Four electrons on a ring with a sideways force

Four electrons (ħ = m = 1) move in the continuum on a ring of circumference 4, with −2 ≤ x ≤ 2, in the potential v(x) = −0.2 cos(πx/2). They have the softened Coulomb repulsion w(r) = 1/√(r² + 0.0625) along the chord r = (4/π)|sin(πΔx/4)|. E is the lowest singlet without flux. What does a flux Φ of half a quantum do?

Bounds, including those on w and one-electron levels, are rounded outwards (lower ones down, upper ones up). Gaps come from the printed numbers.

The lowest one-electron levels are:
Φ | orbital | free wavenumber | energy to first order in v | certified at least
0 | 1 | 0 | 0 + 0 | −0.017
0 | 2, 3 | ±(1/2)π | 1.234 + 0 ± 0 | 1.230, 1.247
0 | 4, 5 | ±π | 4.935 + 0 ± 0 | 4.935, 4.935
0 | 6, 7 | ±(3/2)π | 11.103 + 0 ± 0 | 11.103, 11.103
½ | 1, 2 | ±(1/4)π | 0.308 + 0 ± 0.100 | 0.204, 0.404
½ | 3, 4 | ±(3/4)π | 2.776 + 0 ± 0 | 2.777, 2.778
Dropping w gives E ≥ −2 × 0.017 + 2 × 1.230 = 2.426, and w ≥ w(4/π) ≥ 0.770 for each of six pairs raises that to 7.046.

A preliminary trial state gives E ≤ 10.16. Bazley's inequality w ≥ P[P(w + c)⁻¹P]⁻¹P − c holds for any projection P and shift c > 0. If P keeps the orbital products with energy under the cutoff 10.16 + 6c, all others stay at or above 10.16, and a finite matrix gives the bound. Projected singly, the pairs in the orbitals (1,1,2,2), even or odd under exchange, would trade means for harmonic means:
pair | number | ⟨w⟩ | 1/⟨1/(w + 0.5)⟩ − 0.5
(1,1) even | 1 | 1.525 | 1.239
(1,2) odd | 3 | 1.500 − 0.542 ≈ 0.958 | 0.917
(1,2) even | 1 | 1.500 + 0.542 ≈ 2.042 | 1.697
(2,2) even | 1 | 1.640 | 1.269
First order is about 2.426 + 1.525 + 3 × 0.958 + 2.042 + 1.640 ≈ 10.507. The cutoff 13.16 keeps 47 singlets and gives 10.019.

Rayleigh–Ritz gives upper bounds, and gaps are relative to w's effect, 7.72.
c | cutoff | states | lower | upper | gap | time
0.5 | 13.16 | 47 | 10.01 | 10.17 | 2.1% | 60 ms
2 | 22.16 | 114 | 10.102 | 10.152 | 0.65% | 90 ms
5 | 40.16 | 414 | 10.1352 | 10.1449 | 0.13% | 0.24 s
10 | 70.16 | 1292 | 10.1422 | 10.1436 | 0.018% | 1.6 s
So 10.1422 ≤ E ≤ 10.1436.

The same method encloses the other states.
state | bound without w | main orbitals and weight | lower | upper | minus E
lowest triplet at Φ = 0 | 2.443 | (1,1,2,3), 98% | 9.8989 | 9.9016 | [−0.2447, −0.2406]
lowest quintet at Φ = 0 | 7.395 | (1,2,3,4), over 99% | 13.98926 | 13.98954 | [3.84566, 3.84734]
lowest singlet at Φ = ½ | 1.216 | (1,1,2,2), 97% | 8.9103 | 8.9118 | [−1.2333, −1.2304]
lowest triplet at Φ = ½ | 3.589 | (1,1,2,4), 94% | 11.0436 | 11.0475 | [0.9000, 0.9053]
lowest quintet at Φ = ½ | 6.163 | (1,2,3,4), over 99% | 12.75575 | 12.75603 | [2.61215, 2.61383]
The flux lowers the ground state by between 0.9871 and 0.9913. The ground state is a triplet at Φ = 0 and a singlet at Φ = ½.

Other repulsions give:
w | ground state at Φ = 0 | at Φ = ½ | shift
0.1/√(r² + 0.0625) | triplet [3.20611, 3.20621] | singlet [2.00547, 2.00557] | [−1.20074, −1.20054]
0.25/√(r² + 0.0625) | triplet [4.33945, 4.33993] | singlet [3.17854, 3.17906] | [−1.16139, −1.16039]
0.5/√(r² + 0.0625) | triplet [6.2098, 6.2130] | singlet [5.1119, 5.1136] | [−1.1011, −1.0962]
1.5/√(r² + 0.0625) | triplet [13.5153, 13.5248] | singlet [12.6210, 12.6304] | [−0.9038, −0.8849]